Frustrating spins 1/2 on a 10-site fragment of the face-centred cubic lattice

All 10 sites have spin s = 1/2. H = Σ J Sᵢ·Sⱼ over 16 bonds:
J = 3 on 2–9, 3–5, 3–8, 3–10, 4–9, 7–9
J = 2 on 1–4, 1–5, 6–7, 6–8
J = x on 2–4, 2–7, 4–7, 5–8, 5–10, 8–10
As x rises from 0, bound the first point x* at which the ground state's total spin changes.

Bounds are rounded outwards (lower ones down, upper ones up), and the intercepts and slopes of the states' lines are rounded up. Percentages come from the printed bounds.

Write H = A + xB. For x ≤ 0, Lieb–Mattis applies to the sublattices {1,3,6,9} and {2,4,5,7,8,10}, of spins 4×1/2 = 2 and 6×1/2 = 3, so S = 1. Let E be the lowest energy with S = 1, and F that of the other 5 sectors. Certified diagonalization (<0.1 s) gives, at x = 0:
S | multiplets | energy ≥ | slope ⟨B⟩ ≤
0 | 42 | −9.951 | 0.983
1 | 90 | −10.789 | 1.247
2 | 75 | −8.793 | 1.343
3 | 35 | −6.006 | 1.484
4 | 9 | 0.188 | 1.488
The one sector left out has energy ≥ 6.499.

Split B into solvable pieces, with S(…) summing spins:
  0.5 S(2,4,7)² ≥ 0.5×(1/2)×(3/2) = 0.375; likewise S(5,8,10)²
Subtract the squares' s(s+1) terms, 3×0.75 = 2.25. So B ≥ 2×0.375 − 2.25 = −1.5. By Weyl, F ≥ −9.951 − 1.5x while E's state at x = 0 gives E ≤ −10.788 + 1.247x, so x* ≥ 0.837/2.747 ≥ 0.304.

E and F are concave, so they lie above their chords and below their states' lines ⟨A⟩ + x⟨B⟩. The spin holds while one of E's lines is under F's chords, and has changed once one of F's lines is under E's chords. A coarse scan first finds the spin changed at x = 2, so start there.
x = 2: E ≥ −9.123 with line −7.823 − 0.649x, and F ≥ −10.181 (S = 0) with line −8.642 − 0.768x.
  −10.788 + 1.247x minus F's chord is −0.837 at 0 and 1.887 at 2, so x* ≥ 2×0.837/2.724 ≥ 0.61.
  −8.642 − 0.768x minus E's chord is 2.147 at 0 and −1.055 at 2, so x* ≤ 2×2.147/3.202 ≤ 1.35.
x = 1: E ≥ −9.65 with line −10.636 + 0.988x, and F ≥ −9.596 (S = 0) with line −9.207 − 0.387x.
  [0, 1] is safe: at worst, at 1, −9.648 < −9.596.
  −10.636 + 0.988x minus F's chord is −0.052 at 1 and 1.521 at 2, so x* ≥ 1 + 1×0.052/1.573 ≥ 1.033.
  −9.207 − 0.387x minus E's chord is 0.056 at 1 and −0.858 at 2, so x* ≤ 1 + 1×0.056/0.914 ≤ 1.062.
x = 1.08: E ≥ −9.5722 with line −10.5991 + 0.951x, and F ≥ −9.6279 (S = 0) with line −9.1728 − 0.4212x.
  −10.5991 + 0.951x minus F's chord is −0.0521 at 1 and 0.05588 at 1.08, so x* ≥ 1 + 0.08×0.0521/0.10798 ≥ 1.0385.
  −9.1728 − 0.4212x minus E's chord is 0.056 at 1 and −0.055496 at 1.08, so x* ≤ 1 + 0.08×0.056/0.111496 ≤ 1.0402.

So 1.0385 ≤ x* ≤ 1.0402. The width is 0.16% of the lower end, and Weyl's bound reached 29% of that end. To first order in x, S = 0 would cross at (−9.951 + 10.789)/(1.247 − 0.983) ≈ 3.17. Classical spins start to cant near 1.00. Further diagonalization finds a ground state with S = 0 at x = 1.05, 2, 3, 4, 6 and 10; S = 1 at x = 20.